Counting the levels of a potential that changes its power

In the continuum in three dimensions, H = −∇² + V(r) (ħ = 1, mass ½), with V(r) = 30(1 + r²)^(3/2). For E = 180, 140 and 100, limit the number N(ℓ) of levels below E with angular momentum ℓ, and the total Σ(2ℓ + 1)N(ℓ).

Limits and their constants are rounded outwards to the digits shown (lower ones down, upper ones up), before being turned into whole counts. The tables' limits and the percentages come from the printed numbers.

In t = ln r, N(ℓ) counts the levels of −d²/dt² − q below −λ², where λ = ℓ + ½ and q = r²(E − V). At E = 180, q = 30r²(6 − (1 + r²)^(3/2)), which peaks at r ≈ 1.1 and vanishes at 1.52. As q ≤ 98.55 ≤ 10.5², only ℓ ≤ 9 can count (Hardy). Each nodal interval needs its own share of ∫q₊^p dt, where q₊ = max(q, 0) (Bargmann for p = 1, otherwise Glaser–Martin–Grosse–Thirring):
∫q₊ dt ≈ 94.304, times 1/2, gives N ≤ 47.16/λ
∫q₊² dt ≈ 6143.1, times 3/16, gives N ≤ 1152/λ³
∫q₊⁴ dt ≈ 4.0683×10⁷, times 945/8192, gives N ≤ 4694000/λ⁷
∫√q₊ dt ≈ 15.085, times 2/π, gives N ≤ 9.61, as V is monotonic (Calogero–Cohn)
Solvable wells in t, with y ∝ r^b, give both limits. Morse's c + A(2y − y²) has ⌈(√A − √(λ² − c))/|b| − ½⌉ levels. A negative count means none. Interval arithmetic proves:
(a) Aimed at ℓ = 0, y = (r/1.1)^(5/2) allows q ≥ 98(2y − y²), so N ≥ ⌈3.459 − 2λ/5⌉.
(b) Aimed at ℓ = 0, y = (r/1.1)² allows q ≤ 100(2y − y²), so N ≤ ⌈4.500 − λ/2⌉.
The table has the three integral limits that depend on λ, which are to be rounded down, and the lettered ones, which are to be rounded up. Then come the range that all the limits prove, Calogero and Cohn's included, and the true N from a validated node count.
ℓ | p=1 | p=2 | p=4 | (a) | (b) | proved | N
0 | 94.4 | 9220 | 601000000 | 3.25 | 4.25 | 4–5 | 5
1 | 31.5 | 342 | 275000 | 2.85 | 3.75 | 3–4 | 4
2 | 18.9 | 73.8 | 7700 | 2.45 | 3.25 | 3–4 | 4
3 | 13.5 | 26.9 | 730 | 2.05 | 2.75 | 3 | 3
4 | 10.5 | 12.7 | 126 | 1.65 | 2.25 | 2–3 | 3
5 | 8.58 | 6.93 | 30.9 | 1.25 | 1.75 | 2 | 2
6 | 7.26 | 4.20 | 9.58 | 0.85 | 1.25 | 1–2 | 2
7 | 6.29 | 2.74 | 3.52 | 0.45 | 0.75 | 1 | 1
8 | 5.55 | 1.88 | 1.47 | 0.05 | 0.25 | 1 | 1
9 | 4.97 | 1.35 | 0.68 | −0.35 | −0.25 | 0 | 0
The total, 165, is bracketed by 4 + 9 + 15 + 21 + 18 + 22 + 13 + 15 + 17 = 134 and 5 + 12 + 20 + 21 + 27 + 22 + 26 + 15 + 17 = 165. For ℓ ≤ 9, Bargmann alone allows 888, and all the integrals 390. Numerically, as λ rises from ½, N drops at λ ≈ 0.60, 2.63, 4.68, 6.76 and 8.86. These have Σλ ≈ 23.53 and Σλ³ ≈ 1125, which are 50% and 98% of their Lieb–Thirring limits, 47.16 and 1152.

At E = 140, q = 140r² − 30r²(1 + r²)^(3/2), which peaks at r ≈ 0.97 and vanishes at 1.34. As q ≤ 55.41 ≤ 7.5², only ℓ ≤ 6 can count. The integrals are about 53.288, 1953.3, 4090900 and 11.355, so N ≤ 26.65/λ, 366.3/λ³, 472000/λ⁷ and 7.23.
(a) Aimed at ℓ = 0, y = (r/0.97)^(5/2) allows q ≥ 55(2y − y²), so N ≥ ⌈2.466 − 2λ/5⌉.
(b) Aimed at ℓ = 0, y = (r/0.97)² allows q ≤ 56(2y − y²), so N ≤ ⌈3.242 − λ/2⌉.
ℓ | p=1 | p=2 | p=4 | (a) | (b) | proved | N
0 | 53.3 | 2940 | 60500000 | 2.26 | 2.992 | 3 | 3
1 | 17.8 | 109 | 27700 | 1.86 | 2.50 | 2–3 | 3
2 | 10.7 | 23.5 | 774 | 1.46 | 1.992 | 2 | 2
3 | 7.62 | 8.55 | 73.4 | 1.06 | 1.50 | 2 | 2
4 | 5.93 | 4.02 | 12.7 | 0.66 | 0.992 | 1 | 1
5 | 4.85 | 2.21 | 3.11 | 0.26 | 0.50 | 1 | 1
6 | 4.10 | 1.34 | 0.97 | −0.14 | −0.008 | 0 | 0
The total, 56, is bracketed by 3 + 6 + 10 + 14 + 9 + 11 = 53 and 3 + 9 + 10 + 14 + 9 + 11 = 56.

At E = 100, q = 100r² − 30r²(1 + r²)^(3/2), which peaks at r ≈ 0.80 and vanishes at 1.11. As q ≤ 23.68 ≤ 5.5², only ℓ ≤ 4 can count. The integrals are about 22.943, 359.90, 137780 and 7.4649, so N ≤ 11.48/λ, 67.49/λ³, 15900/λ⁷ and 4.76.
(a) Aimed at ℓ = 0, y = (r/0.8)^(5/2) allows q ≥ 23(2y − y²), so N ≥ ⌈1.418 − 2λ/5⌉.
(b) Aimed at ℓ = 0, y = (r/0.8)² allows q ≤ 24(2y − y²), so N ≤ ⌈1.950 − λ/2⌉.
ℓ | p=1 | p=2 | p=4 | (a) | (b) | proved | N
0 | 22.96 | 540 | 2040000 | 1.21 | 1.70 | 2 | 2
1 | 7.66 | 19.998 | 931 | 0.81 | 1.20 | 1–2 | 2
2 | 4.60 | 4.32 | 26.1 | 0.41 | 0.70 | 1 | 1
3 | 3.28 | 1.58 | 2.48 | 0.01 | 0.20 | 1 | 1
4 | 2.56 | 0.75 | 0.43 | −0.39 | −0.30 | 0 | 0
The total, 20, is bracketed by 2 + 3 + 5 + 7 = 17 and 2 + 6 + 5 + 7 = 20.